Ground-state bootstrap of two planar rotors with cosine coupling

The angles φⱼ have period 2π, and nⱼ = −i ∂/∂φⱼ has no cut-off. H = n₁² + n₂² + V, with
  V = 4 cos 2φ₁ − 2 cos(φ₁ − φ₂) + 4 cos 2φ₂.
Bound the ground energy E₀ on both sides.

Bounds are rounded outwards (lower ones down, upper ones up). Gaps and growth factors come from the printed numbers.

The ground state is invariant under (φ₁, φ₂) → (−φ₁, −φ₂), (φ₁, φ₂) → (φ₁ + π, φ₂ + π) and (φ₁, φ₂) → (φ₂, φ₁). For an angle θ, write i[H, θ] = 2κm with [θ, m] = i, and V′ = i[m, V]. The stationarity of m sin tθ is the recursion 2κt⟨m cos tθ m⟩ = ⟨V′ sin tθ⟩ − ½κt³⟨cos tθ⟩. For instance, at t = 1:
  θ = 2φ₁: κ = 4, m = 0.5n₁, V′ = −4 sin 2φ₁ + sin(φ₁ − φ₂)
    ⟨m cos θ m⟩ = (−4 − 4⟨cos 2φ₁⟩ + ⟨cos(φ₁ + φ₂)⟩ + 4⟨cos 4φ₁⟩ − ⟨cos(3φ₁ − φ₂)⟩)/16
  θ = φ₁ − φ₂: κ = 2, m = 0.5n₁ − 0.5n₂, V′ = −4 sin 2φ₁ + 2 sin(φ₁ − φ₂) + 4 sin 2φ₂
    ⟨m cos θ m⟩ = 0.25 − ⟨cos(φ₁ + φ₂)⟩ − 0.25⟨cos(φ₁ − φ₂)⟩ + 0.5⟨cos(3φ₁ − φ₂)⟩ − 0.25⟨cos(2φ₁ − 2φ₂)⟩ + 0.5⟨cos(φ₁ − 3φ₂)⟩

For a real periodic F, H is the local energy ε = (H exp F)/exp F plus a positive form in the operators ∂ⱼ − ∂ⱼF. Take
  F = −0.6 cos 2φ₁ + 0.2 cos(φ₁ − φ₂) − 0.6 cos 2φ₂
  ∂₁F = 1.2 sin 2φ₁ − 0.2 sin(φ₁ − φ₂)
  ∂₂F = 0.2 sin(φ₁ − φ₂) + 1.2 sin 2φ₂
  ε = −1.48 + 1.6 cos 2φ₁ + 0.48 cos(φ₁ + φ₂) − 1.6 cos(φ₁ − φ₂) + 1.6 cos 2φ₂ + 0.72 cos 4φ₁ − 0.24 cos(3φ₁ − φ₂) + 0.04 cos(2φ₁ − 2φ₂) − 0.24 cos(φ₁ − 3φ₂) + 0.72 cos 4φ₂
A sum of squares proves ε ≥ −5.39, so E₀ ≥ −5.39. With more harmonics,
  F = −0.74 cos 2φ₁ − 0.02 cos(φ₁ + φ₂) + 0.21 cos(φ₁ − φ₂) − 0.74 cos 2φ₂ − 0.04 cos 4φ₁ − 0.04 cos 4φ₂
  ε = −2.2605 + 0.8032 cos 2φ₁ + 0.5816 cos(φ₁ + φ₂) − 1.6392 cos(φ₁ − φ₂) + 0.8032 cos 2φ₂ + 0.4552 cos 4φ₁ + 0.0632 cos(3φ₁ + φ₂) − 0.314 cos(3φ₁ − φ₂) + 0.0004 cos(2φ₁ + 2φ₂) + 0.0441 cos(2φ₁ − 2φ₂) + 0.0632 cos(φ₁ + 3φ₂) − 0.314 cos(φ₁ − 3φ₂) + 0.4552 cos 4φ₂ + 0.2368 cos 6φ₁ + 0.0032 cos(5φ₁ + φ₂) − 0.0336 cos(5φ₁ − φ₂) + 0.0032 cos(φ₁ + 5φ₂) − 0.0336 cos(φ₁ − 5φ₂) + 0.2368 cos 6φ₂ + 0.0128 cos 8φ₁ + 0.0128 cos 8φ₂
Now ε ≥ −4.91, so E₀ ≥ −4.91.

At level L, an operator O combines products of up to L of V's exponentials, and of up to L − 1 with one nⱼ. Every state has ⟨O†O⟩ ≥ 0, and the ground state is stationary and has ⟨O†[H, O]⟩ ≥ 0 too. The least and greatest ⟨H⟩ that they allow bound E₀, by exactly checked semidefinite duals. The gap is from the lower bound to the best trial energy, relative to the energy gained from V, −E₀ ≈ 4.53.

L | operators | lower, from ⟨O†O⟩ alone | lower | upper | gap | seconds
1 | 9 | −5.09 | −4.94 | none | 0.090 | 0.07
2 | 35 | −4.560 | −4.5425 | −0.80 | 0.0020 | 0.2
3 | 85 | −4.5367 | −4.533701 | −1.30 | 1.7×10⁻⁵ | 1

Trial states give E₀ ≤ −4.519 (a product state) and E₀ ≤ −4.533626 (all |nⱼ| ≤ 15). With constraints left out at level 2:

restriction | lower | distance from the best trial energy grows by
no exponential multiplies an nⱼ | −4.620 | ×9.7
only multiples of one term's angle | −4.570 | ×4.1
⟨O†[H, O]⟩ ≥ 0 only at level 1, stationarity kept | −4.559 | ×2.9
no new operator uses 2φ₁ or 2φ₂ | −4.80 | ×30
no new operator uses φ₁ − φ₂ | −4.586 | ×5.9

The constraints bound other means too. The last two columns are uncertified.

mean of | certified at level 2, with ⟨H⟩ ≤ the trial energy | an optimum of ⟨O†O⟩ ≥ 0 at level 1 | product state
cos(φ₁ − φ₂) | [0.809, 0.827] | 0.69 | 0.81
cos 2φ₁ | [−0.6683, −0.6603] | −0.69 | −0.67
n₁² | [1.190, 1.231] | 0.90 | 1.22
n₁n₂ | [−0.095, −0.071] | 0 within 10⁻⁴ | 0 within 10⁻⁴

Second-order perturbation theory gives −5.000, which is provably too low. The harmonic approximation min V + ½Σω, with min V ≈ −10 and ω ≈ 5.66, 6.32, gives −4.01, which is provably too high.